Exactly solvable pieces for the mixed-spin (5/2, 2) Heisenberg model on the bilayer Lieb lattice, J = (1, 1, 1)

Spins 5/2 (A sites) and 2 (B sites) sit on the infinite bilayer Lieb lattice. Its 2D cell has six sites (A1, A2, B1 to B4), and B1(0,1) is B1 shifted by (0,1) cells. Each cell's eleven bonds form three symmetry classes:
class 1, J₁ = 1: A1–B1, A1–B1(0,1), A1–B3, A1–B3(−1,0), A2–B2, A2–B2(0,1), A2–B4, A2–B4(−1,0) (in a layer, making separate nets)
class 2, J₂ = 1: A1–A2 (rungs, making dimers)
class 3, J₃ = 1: B1–B2, B3–B4 (rungs, making dimers)
H = Σ J Sᵢ·Sⱼ counts each bond once, with ħ = 1. Bound the ground-state energy per site, e.

Decimal bounds are rounded outwards (lower ones down, upper ones up). Gaps and percentages come from the printed numbers.

Let cₖ be the mean of ⟨S·S⟩ over class k. The classes have 4/3, 1/6 and 1/3 bonds per site, so e = (4/3)c₁ + (1/6)c₂ + (1/3)c₃. An operator inequality on a small piece, averaged over its symmetry copies, constrains c₁, c₂ and c₃ in any state. Minimizing e under such constraints gives a lower bound. A piece's sites are numbered as listed, and a sum of spins shares its letter with its quantum number.

Single bonds allow −7 ≤ c₁ ≤ 5 for spins 2 and 5/2, −35/4 ≤ c₂ ≤ 25/4 for spins 5/2 and 5/2 and −6 ≤ c₃ ≤ 4 for spins 2 and 2, so e ≥ −307/24, with the optimum c = (−7, −35/4, −6).

Stars.
(a) On the three-arm star {B1, B2, A1, A1(0,−1)}, K = S₂+S₃+S₄ and T = S₁+K give S₁·K = (1/2)T(T+1) − (1/2)K(K+1) − 3, with minimum −16 at (K, T) = (7, 5) (next −14 at (6, 4), then −12 at (5, 3)). Its bonds 1–3, 1–4 (class 1) and 1–2 (class 3) give 2c₁ + c₃ ≥ −16, which the last optimum's −20 violates.
(b) On the five-arm star {A1, B1, B3, B1(0,1), B3(−1,0), A2}, K = S₂+…+S₆ and T = S₁+K give S₁·K = (1/2)T(T+1) − (1/2)K(K+1) − 35/8, with minimum −115/4 at (K, T) = (21/2, 8) (next −105/4 at (19/2, 7), then −95/4 at (17/2, 6)). Its bonds 1–2, 1–3, 1–4, 1–5 (class 1) and 1–6 (class 2) give 4c₁ + c₂ ≥ −115/4, which the last optimum's −147/4 violates.
By (a) and (b), e = (1/3)(2c₁ + c₃) + (1/6)(4c₁ + c₂) ≥ −16/3 − 115/24 = −81/8, now at c = (−5, −35/4, −6).

Complete multipartite pieces.
(c) On the square {B1, A2, B2, A1} (opposite corners first), K = S₁+S₂, L = S₃+S₄ and T = K+L give K·L = (1/2)T(T+1) − (1/2)L(L+1) − (1/2)K(K+1), with minimum −99/4 at (K, L, T) = (9/2, 9/2, 0) (next −95/4 at (9/2, 9/2, 1)). Its bonds 1–4, 2–3 (class 1), 2–4 (class 2) and 1–3 (class 3) give 2c₁ + c₂ + c₃ ≥ −99/4, which the last optimum's −99/4 just meets.
They gain nothing, as c = (−5, −35/4, −6) still satisfies the one inequality kept for these pieces.

Trial states give upper bounds.
Put A2, B1 and B3 down and A1, B2 and B4 up in every cell. Then 8 of 8, 1 of 1 and 2 of 2 bonds are antiparallel, so c = (−5, −25/4, −4) and e ≤ −217/24 < −9.0416.
On each antiparallel bond, with i up and j down, now apply exp(−2iθ SˣᵢSʸⱼ), and write s = sin θ, u = cos θ. These gates commute, and a partner of spin S shortens a site's mean spin by u^(2S). Summing 2S over a site's partners gives m = 21 (A1, A2) and 14 (B1, B2, B3, B4). With g = uᵐ⁻¹, a gated bond's ⟨S·S⟩ is multiplied by gᵢgⱼ + s(gᵢ + gⱼ):
  c₁ = −5u³³ − 5su¹³ − 5su²⁰
  c₂ = −(25/4)u⁴⁰ − (25/2)su²⁰
  c₃ = −4u²⁶ − 8su¹³
At s = 0.06, c ≈ (−5.293566, −6.538496, −4.285669) and e ≤ −9.5763.

Each row keeps the pieces above it, except in the last column. Gaps run from the exact fractions above to the −9.5763 of the gated state, relative to its magnitude.
pieces added | inequalities kept for these pieces (the strongest for each left side) | e ≥ | gap | e ≥ from these and single bonds
single bonds | 6 | −12.7917 | 34% | −12.7917
stars | 7 | −10.1250 | 5.7% | −10.1250
complete multipartite pieces | 1 | −10.1250 | 5.7% | −12.1250
The last column also rests on:
  for complete multipartite pieces, e = c₁ + (1/6)c₃ + (1/6)(2c₁ + c₂ + c₃) ≥ −7 − 1 − 33/8 = −97/8
Of the inequalities kept in all rows together, five aren't printed above, as no bound in the table needs them.

So −10.1250 ≤ e ≤ −9.5763. The gated state leaves slack 1.1272 in (a) and 1.0372 in (b). Multiplied by 1/3 and 1/6, that is 68% and 32% of the gap of 0.5487. With e ≤ −9.5763, the inequalities above force c₁ ≤ −4.588; c₂ ≤ 2.543; c₃ ≤ −0.353.

Varying J₂ alone also uses:
  4c₁ ≥ −45/2, from equal weights on the four-arm star {A1, B1, B3, B1(0,1), B3(−1,0)}
The bound is then a broken line:
J₂ | optimal c | e ≥
0 to 1 | (−45/8, −25/4, −19/4) | −109/12 − (25/24)J₂
1 to 2 | (−5, −35/4, −6) | −26/3 − (35/24)J₂